Extinction rate of an epidemic with temporary immunity

Each site of an infinite chain is empty (0) or holds a particle (infected, I, or recovered and immune, R). Strings of adjacent sites change as follows:
I → R at rate 1
R → 0 at rate 2
I0 → II and 0I → II at rate 0.25 each
I0 → 0I and 0I → I0 at rate 0.5 each
Bound the gap α above the empty state: the supremum of the rates at which the mean particle number decays exponentially from every finite start.

Bounds are rounded outwards (lower ones down, upper ones up). Percentages come from the printed bounds.

Let [w] count the occurrences of a pattern w, with * for any site, and let a prime denote the expected rate of change. Empty sites can be eliminated, as in [I0] = [I] − [II] − [IR]. Then
[I]′ = −0.5[I] − 0.5[II] − 0.25[IR] − 0.25[RI]
[R]′ = [I] − 2[R]
[II]′ = 0.5[I] − 3.5[II] − 0.25[IR] − 0.25[RI] + 1.5[I*I] − 0.5[III] + 0.5[IIR] − 1.5[IRI] + 0.5[RII]
[IR]′ = [II] − 3.5[IR] + 0.75[I*R] − 0.25[IIR] − 0.75[IRR] + 0.5[RIR]
[RI]′ = [II] − 3.5[RI] + 0.75[R*I] − 0.25[RII] + 0.5[RIR] − 0.75[RRI]

Lower bounds. These equations need not close. It is enough to find a combination F, at least a multiple of the particle number, with F′ ≤ −γF in every finite configuration; then α ≥ γ.
- F = 50[I] + [R] has F′ = −24[I] − 2[R] − 25[II] − 12.5[IR] − 12.5[RI]. On the configurations I, R, II, IR, RI, RR, −F′/F is 0.48, 2.00, 0.73, 0.75, 0.75, 2.00. In general −F′ − 0.48F = 1.52[R] + 25[II] + 12.5[IR] + 12.5[RI] ≥ 0, so α ≥ 0.48.
- F = 50[I] + [R] − 11[II] − 3[IR] − 4[RI] = 39[I] + [R] + 4[0I] + 7[I0] + 4[IR] has F′ = −29.5[I] − 2[R] + 6.5[II] + 0.75[IR] + 4.25[RI] − 16.5[I*I] − 2.25[I*R] + 5.5[III] − 4.75[IIR] + 16.5[IRI] + 2.25[IRR] − 3[R*I] − 4.5[RII] − 3.5[RIR] + 3[RRI]. On the configurations I, R, II, IR, RI, RR, −F′/F is 0.59, 2.00, 0.59, 0.64, 0.58, 2.00. In general −F′ − 0.57F = 0.46[R] + 1.77[II] + 1.96[IR] + 0.97[R0] + 0.97[RR] + [0I0] + 16.5[I0I] + 2.25[I0R] + 10[III] + 6[IIR] + 3[R0I] + 6.5[RII] + 2.5[RIR] ≥ 0, so α ≥ 0.57.

Upper bounds. Ending the process once its particles span more than 2 sites only speeds the decay. The shapes I, R, II, IR, RI, RR then have the generator G = [[−1.5,1,0.5,0,0,0], [0,−2,0,0,0,0], [0,0,−3.5,1,1,0], [2,0,0,−3.75,0,1], [2,0,0,0,−3.75,1], [0,4,0,0,0,−4]]. The vector f = (26, 0, 17, 20, 20, 0) has −Gf = (30.5, 0, 19.5, 23, 23, 0) ≤ 1.18f, so α ≤ 1.18. Widths 1, 2, 3, 5, 7 with f optimized give 1.50, 1.17, 0.921, 0.726, 0.671 (the last in 1 s).

An F with F′ ≥ −γF likewise gives α ≤ γ. Linear programs over the patterns up to each length, verified in integers, give:
length | α ≥ | α ≤ | seconds
1 | 0.498 | 1.00 | 0.2
2 | 0.608 | 0.861 | 0.2
3 | 0.637 | 0.756 | 0.3
4 | 0.643 | 0.702 | 0.6
5 | 0.644 | 0.675 | 6

So 0.644 ≤ α ≤ 0.671, a width of 4.0% of the upper bound. Counts of single sites reach 74% of the upper bound.